Masses 1, 4 and 10 with charges 1, 2 and 1 in a 3D trap, at coupling 0.2

In the 3D continuum (ħ = 1), with no exchange symmetry imposed,
H = p₁²/2 + p₂²/8 + p₃²/20 + r₁²/2 + r₂² + r₃²/2 + 0.4/r₁₂ + 0.2/r₁₃ + 0.4/r₂₃.
Bound the lowest energy E.

Final and intermediate bounds are rounded outwards (lower ones down, upper ones up), with their coefficients rounded in the safe direction. Gaps come from the printed bounds.

1. No repulsion. Dropping the positive repulsion leaves independent oscillators, so E ≥ (3/2)(1 + √2/2 + √10/10) ≥ 3.035.

2. Tangents. By convexity in r², g/r ≥ 3g/(2d) − gr²/(2d³):
d = 1.5: 0.4/r₁₂ ≥ 0.4 − 0.119r₁₂²/2
d = 1.5: 0.2/r₁₃ ≥ 0.2 − 0.060r₁₃²/2
d = 1.2: 0.4/r₂₃ ≥ 0.5 − 0.232r₂₃²/2
The potential is then at least 1.1 + Σ Kᵢⱼrᵢ·rⱼ/2, with K = [0.821, 0.119, 0.06; 0.119, 1.649, 0.232; 0.06, 0.232, 0.708].

3. A sum of squares. For symmetric B and the mass matrix M, Σ ‖(∇ⱼ + (Br)ⱼ)ψ‖²/(2mⱼ) ≥ 0 says that the kinetic energy plus r·BM⁻¹Br/2 is at least (3/2)Σ Bᵢᵢ/mᵢ. B = [0.9, 0.08, 0.05; 0.08, 2.55, 0.25; 0.05, 0.25, 2.61] leaves
K − BM⁻¹B = [0.00915, −0.00525, −0.00305; −0.00525, 0.010725, 0.003375; −0.00305, 0.003375, 0.008665],
which is diagonally dominant, hence nonnegative. Dropping it, E ≥ 1.1 + (3/2)(0.9 + 2.55/4 + 2.61/10) ≥ 3.797.

4. A Gaussian trial state. In exp(−r·Cr/20), ⟨pᵢ²⟩ = 0.15Cᵢᵢ, and each Cartesian component has the covariance 5C⁻¹. A component of rᵢⱼ has the variance σ² = 5(C⁻¹ᵢᵢ + C⁻¹ⱼⱼ − 2C⁻¹ᵢⱼ), and ⟨1/rᵢⱼ⟩ = √(2/π)/σ. Take C = [9, 1, 1; 1, 25, 4; 1, 4, 24], whose leading minors are 9, 224, 5215, with C⁻¹ = [584, −20, −21; −20, 215, −35; −21, −35, 224]/5215.
Kinetic energy: 0.075(9 + 25/4 + 24/10) ≤ 1.3238
Trap: (15/2)(584 + 2·215 + 224)/5215 ≤ 1.7805
Repulsion: √(2086/π)·(0.4/√839 + 0.2/√850 + 0.4/√509) ≤ 0.9895
So E ≤ 1.3238 + 1.7805 + 0.9895 ≤ 4.094.

Result: 3.797 ≤ E ≤ 4.094. The gap is 28.0% of the trial energy's rise above step 1, 1.059.

Second case. With no exchange symmetry imposed,
H = p₁²/2 + p₂²/8 + p₃²/20 + r₁²/2 + r₂² + r₃²/2 + 1/r₁₂ + 0.5/r₁₃ + 1/r₂₃.

1. No repulsion. As in the last case.

2. Tangents. By convexity in r², g/r ≥ 3g/(2d) − gr²/(2d³):
d = 1.7: 1/r₁₂ ≥ 0.8823 − 0.204r₁₂²/2
d = 1.7: 0.5/r₁₃ ≥ 0.4411 − 0.102r₁₃²/2
d = 1.3: 1/r₂₃ ≥ 1.1538 − 0.456r₂₃²/2
The potential is then at least 2.4772 + Σ Kᵢⱼrᵢ·rⱼ/2, with K = [0.694, 0.204, 0.102; 0.204, 1.34, 0.456; 0.102, 0.456, 0.442].

3. A sum of squares. B = [0.82, 0.14, 0.08; 0.14, 2.26, 0.59; 0.08, 0.59, 1.84] leaves
K − BM⁻¹B = [0.01606, 0.00538, 0.00103; 0.00538, 0.00869, 0.00289; 0.00103, 0.00289, 0.010015],
which is diagonally dominant, hence nonnegative. Dropping it, E ≥ 2.4772 + (3/2)(0.82 + 2.26/4 + 1.84/10) ≥ 4.830.

4. A Gaussian trial state. Take C = [8, 2, 1; 2, 22, 6; 1, 6, 18], whose leading minors are 8, 172, 2810, with C⁻¹ = [360, −30, −10; −30, 143, −46; −10, −46, 172]/2810.
Kinetic energy: 0.075(8 + 22/4 + 18/10) = 1.1475
Trap: (15/2)(360 + 2·143 + 172)/2810 ≤ 2.1833
Repulsion: √(1124/π)·(1/√563 + 0.5/√552 + 1/√407) ≤ 2.1374
So E ≤ 1.1475 + 2.1833 + 2.1374 ≤ 5.469.

Result: 4.830 ≤ E ≤ 5.469. The gap is 26.3% of the trial energy's rise above step 1, 2.434.

Third case. With no exchange symmetry imposed,
H = p₁²/2 + p₂²/8 + p₃²/20 + r₁²/2 + r₂² + r₃²/2 + 2/r₁₂ + 1/r₁₃ + 2/r₂₃.

1. No repulsion. As in the last case.

2. Tangents. By convexity in r², g/r ≥ 3g/(2d) − gr²/(2d³):
d = 1.9: 2/r₁₂ ≥ 1.5789 − 0.292r₁₂²/2
d = 2: 1/r₁₃ ≥ 0.75 − 0.125r₁₃²/2
d = 1.6: 2/r₂₃ ≥ 1.875 − 0.489r₂₃²/2
The potential is then at least 4.2039 + Σ Kᵢⱼrᵢ·rⱼ/2, with K = [0.583, 0.292, 0.125; 0.292, 1.219, 0.489; 0.125, 0.489, 0.386].

3. A sum of squares. B = [0.75, 0.22, 0.1; 0.22, 2.11, 0.68; 0.1, 0.68, 1.58] leaves
K − BM⁻¹B = [0.0074, 0.00415, −0.0032; 0.00415, 0.011335, 0.00086; −0.0032, 0.00086, 0.01076],
which is diagonally dominant, hence nonnegative. Dropping it, E ≥ 4.2039 + (3/2)(0.75 + 2.11/4 + 1.58/10) ≥ 6.357.

4. A Gaussian trial state. Take C = [7, 3, 2; 3, 20, 7; 2, 7, 14], whose leading minors are 7, 131, 1495, with C⁻¹ = [231, −28, −19; −28, 94, −43; −19, −43, 131]/1495.
Kinetic energy: 0.075(7 + 20/4 + 14/10) = 1.005
Trap: (15/2)(231 + 2·94 + 131)/1495 ≤ 2.7592
Repulsion: √(598/π)·(2/√381 + 1/√400 + 2/√311) ≤ 3.6682
So E ≤ 1.005 + 2.7592 + 3.6682 ≤ 7.433.

Result: 6.357 ≤ E ≤ 7.433. The gap is 24.5% of the trial energy's rise above step 1, 4.398.